Closed-form bounds for a benzenoid C₃₀H₁₈ hydrocarbon of seven rings in the Hubbard model

The molecule is C₃₀H₁₈, with the SMILES c1ccc2cc3c(ccc4c5cc6ccccc6cc5c5ccccc5c34)cc2c1. Its 30 carbons, numbered in that order, have one π orbital each, and the 36 bonds are 1–2–…–27, 28–29–30, 1–30, 4–29, 6–27, 7–28, 10–27, 11–20, 13–18 and 21–26. The Hamiltonian is H = −t Σ hᵢⱼ + U Σ nᵢ↑nᵢ↓, where hᵢⱼ = Σσ (c†ᵢσ cⱼσ + h.c.) hops along a bond. Here t = 1 and U = 6, so energies are in units of t.

We bracket E₀, the lowest energy of this finite lattice model with 30 π electrons, from the bond graph and its spectrum. Working figures are rounded, while bounds come from interval arithmetic.

Bounds are rounded outwards (lower ones down, upper ones up), and working figures to the nearest. Gaps and percentages come from the printed bounds.

The graph is bipartite, with the 15 atoms 1, 3, 5, 7, 9, 11, 13, 15, 17, 19, 21, 23, 25, 27 and 29 on one sublattice and 15 on the other, so by Lieb's theorem the ground state has spin 0. Its adjacency matrix A has no zero eigenvalues, and the eigenvalues are ±x, where y = x² solves y¹⁵ − 36y¹⁴ + 576y¹³ − … − 729 = 0. So x = 2.6007, 2.3680, 2.1893, 1.9793, 1.7648, 1.5119, 1.4407, 1.3189, 1.1939, 1.1771, 1.0675, 0.8544, 0.7531, 0.5673 and 0.3644. Dropping the repulsion gives E₀ ≥ −2Σx ≥ −42.303.

Langer and Mattis's bound splits H − 45 by spin, into two copies of Tσ + 1.5Σsᵢ(nᵢσ − ½), where Tσ is one spin's hopping and sᵢ = 2nᵢ,−σ − 1 = ±1 is conserved. With s the diagonal matrix of those signs, each is at least −½tr√(A² + 2.25 − 1.5(As + sA)). Changing sign on one sublattice reverses only the last term, so by concavity it can be dropped:
E₀ ≥ 45 − tr√(A² + 2.25) ≈ 45 − 2(3.0023 + 2.8031 + 2.6539 + 2.4835 + 2.3161 + 2.1298 + 2.0798 + 1.9974 + 1.9171 + 1.9067 + 1.8411 + 1.7263 + 1.6784 + 1.6037 + 1.5436) = −18.3656, and the certified bound is E₀ ≥ −18.366.

Counting closed walks avoids the eigenvalues. From tr A² = 72, Jensen's inequality gives E₀ ≥ 45 − 30√(12/5 + 2.25) ≥ −19.692. The graph has 36 bonds, 54 two-bond paths, 82 three-bond paths, 12 three-armed stars and seven 6-cycles, so tr A⁴ = 2×36 + 4×54 = 288 and tr A⁶ = 2×36 + 12×54 + 6×82 + 12×12 + 12×7 = 1440. The Gauss rule with these moments of y = x² has nodes at the roots of 2y² − 13y + 12, 1.114 and 5.386, with weights 20.969 and 9.031. It can only overestimate √(y + 2.25), whose fourth derivative is negative, so E₀ ≥ −18.416, which recovers 96% of the 1.326 that Jensen lost.

For upper bounds, let the two spins fill the negative levels of −A with opposite staggered potentials ±Δ. At Δ = 2.6, with ω = √(x² + Δ²), each eigenvalue ±x contributes −x²/ω to the hopping energy and Δ/ω to the total staggered moment.

x | eigenvalues | ω | x²/ω | Δ/ω
2.6007 | 2 | 3.6775 | 1.8392 | 0.7070
2.3680 | 2 | 3.5167 | 1.5945 | 0.7393
2.1893 | 2 | 3.3990 | 1.4101 | 0.7649
1.9793 | 2 | 3.2677 | 1.1989 | 0.7957
1.7648 | 2 | 3.1424 | 0.9911 | 0.8274
1.5119 | 2 | 3.0076 | 0.7600 | 0.8645
1.4407 | 2 | 2.9725 | 0.6983 | 0.8747
1.3189 | 2 | 2.9154 | 0.5967 | 0.8918
1.1939 | 2 | 2.8610 | 0.4982 | 0.9088
1.1771 | 2 | 2.8540 | 0.4855 | 0.9110
1.0675 | 2 | 2.8106 | 0.4054 | 0.9251
0.8544 | 2 | 2.7368 | 0.2667 | 0.9500
0.7531 | 2 | 2.7069 | 0.2095 | 0.9605
0.5673 | 2 | 2.6612 | 0.1209 | 0.9770
0.3644 | 2 | 2.6254 | 0.0506 | 0.9903

The hopping energy is −22.2512, and the moment per atom is m = 0.87253. Each atom's double occupancy is (1 − mᵢ²)/4, and uneven moments only lower the total, so this spin-density wave's repulsion is at most 45(1 − m²) ≈ 10.7411, and E₀ ≤ −11.510. A self-consistent unrestricted determinant reaches −11.533, with |n↑ − n↓| = 0.89 (1, 2, 3, 5, 8, 9, 12, 14, 15, 16, 17, 19, 22, 23, 24, 25, 28, 30), 0.85 (27) and 0.84 (4, 6, 7, 10, 11, 13, 18, 20, 21, 26, 29) on the atoms in brackets.

A product of singlets puts the six-electron ground state on the hexagons {1, 2, 3, 4, 29, 30}, {6, 7, 8, 9, 10, 27}, {11, 12, 13, 18, 19, 20} and {21, 22, 23, 24, 25, 26} (at most −2.6485 each) and the two-electron one on 14–15 and 16–17 (3 − √13 = −0.6056 each), and leaves one electron on each of atoms 5 and 28. The other 10 bonds average to zero, so E₀ ≤ −11.805.

With the product of singlets, −18.366 ≤ E₀ ≤ −11.805, a gap of 56% of that state's binding energy from separate atoms. Redoing the closed-form constructions at other U, with Δ retuned (to 0, the free determinant, for U ≤ 2), gives:

U | E₀ ≥ | ≤ spin-density wave | ≤ product of singlets | gap to the best of these
0.5 | −38.771 | −38.552 | −32.631 | 0.57%
1 | −35.655 | −34.802 | −29.527 | 2.5%
2 | −30.478 | −27.302 | −24.109 | 12%
4 | −23.155 | −16.494 | −16.331 | 40%
8 | −15.071 | −8.786 | −9.136 | 65%
16 | −8.511 | −4.472 | −4.733 | 80%